Testing the harmonic approximation for a Morse-like well

(a) A particle on the line has H = −d²/dx² + V with V = e^(−4x) − 6e^(−3x) (ħ²/2m = 1). E₀ is its lowest energy. Let C be the estimate of E₀ from the harmonic approximation at the minimum of V. Prove or refute the claim E₀ ≥ C.
(b) As in (a), with V = 2e^(−4x) − 6e^(−3x).

Bounds are rounded outwards (lower ones down, upper ones up), and in the proof C is rounded towards E₀. Gaps and percentages come from the rounded numbers as printed.

(a) Put y = e^(−x) > 0, so that y′ = −y and V = y⁴ − 6y³.

V has its least value −2187/16 at y = 9/2, where its second derivative in x is 6561/4. So C = −2187/16 + √(6561/8) = 81√2/4 − 2187/16 > −108.05.

Take ψ = φ = y²⁶ e^(−6y), so that ψ′/φ = 6y − 26. Averaging over the normalized φ², ⟨yⁿ⁺¹⟩/⟨yⁿ⟩ = (n + 52)/12, so ⟨y⟩ = 13/3, ⟨y²⟩ = 689/36, ⟨y³⟩ = 689/8 and ⟨y⁴⟩ = 37895/96. Then
  kinetic = ⟨36y² − 312y + 676⟩ = 689 − 1352 + 676 = 13
  potential = ⟨y⁴ − 6y³⟩ = 37895/96 − 2067/4 = −11713/96
and E₀ ≤ 13 − 11713/96 = −10465/96 < −109.01. That is less than C, so the claim is false.

A valid lower bound. For real W(x), integrating ‖ψ′ + Wψ‖² by parts gives H = A†A + U, with A = d/dx + W and U = V + W′ − W². As A†A ≥ 0, E₀ ≥ inf U, and a number lies under U if the difference can be written with no negative term. With W = by² + a, U = (1 − b²)y⁴ − 6y³ − (2ab + 2b)y² − a², and inf U is largest near a = 10.7 and b = −0.577. For W = 127/12 − 7y²/12,
  W′ = 7y²/6 and W² = 49y⁴/144 − 889y²/72 + 16129/144
  U = 95y⁴/144 − 6y³ + 973y²/72 − 16129/144
  U + 689/6 = 95y⁴/144 − 6y³ + 973y²/72 + 407/144 = (y − 23/5)²(95y²/144 + 5y/72 + 35/912) + (529/3420)(y − 83/23)² ≥ 0
so E₀ ≥ −689/6 > −114.84.

So −114.84 ≤ E₀ ≤ −109.01, a gap of 21% of the zero-point energy (27.2). Numerically (uncertified) E₀ ≈ −109.487. On the same scale the lower bound misses it by 20%, and the upper by 1.8%. C ≈ −108.050 lies above the numerical E₀ by 5.3% of that scale.

(b) Put y = e^(−x) > 0, so that y′ = −y and V = 2y⁴ − 6y³.

V has its least value −2187/128 at y = 9/4, where its second derivative in x is 6561/32. So C = −2187/128 + (81/8) = −891/128 > −6.97.

Take ψ = φ = y^(15/2) e^(−4y), so that ψ′/φ = 4y − 15/2. Averaging over the normalized φ², ⟨yⁿ⁺¹⟩/⟨yⁿ⟩ = (n + 15)/8, so ⟨y⟩ = 15/8, ⟨y²⟩ = 15/4, ⟨y³⟩ = 255/32 and ⟨y⁴⟩ = 2295/128. Then
  kinetic = ⟨16y² − 60y + 225/4⟩ = 60 − 225/2 + 225/4 = 15/4
  potential = ⟨2y⁴ − 6y³⟩ = 2295/64 − 765/16 = −765/64
and E₀ ≤ 15/4 − 765/64 = −525/64 < −8.20. That is less than C, so the claim is false.

A valid lower bound. With W = by² + a, U = (2 − b²)y⁴ − 6y³ − (2ab + 2b)y² − a², and inf U is largest near a = 3.13 and b = −0.816. For W = 19/6 − 5y²/6,
  W′ = 5y²/3 and W² = 25y⁴/36 − 95y²/18 + 361/36
  U = 47y⁴/36 − 6y³ + 125y²/18 − 361/36
  U + 361/36 = 47y⁴/36 − 6y³ + 125y²/18 = (47/36)y²(y − 108/47)² + 43y²/846 ≥ 0
so E₀ ≥ −361/36 > −10.03.

So −10.03 ≤ E₀ ≤ −8.20, a gap of 22% of the binding energy. Numerically (uncertified) E₀ ≈ −8.412. On the same scale the lower bound misses it by 19%, and the upper by 2.5%. C ≈ −6.961 lies above the numerical E₀ by 17% of that scale.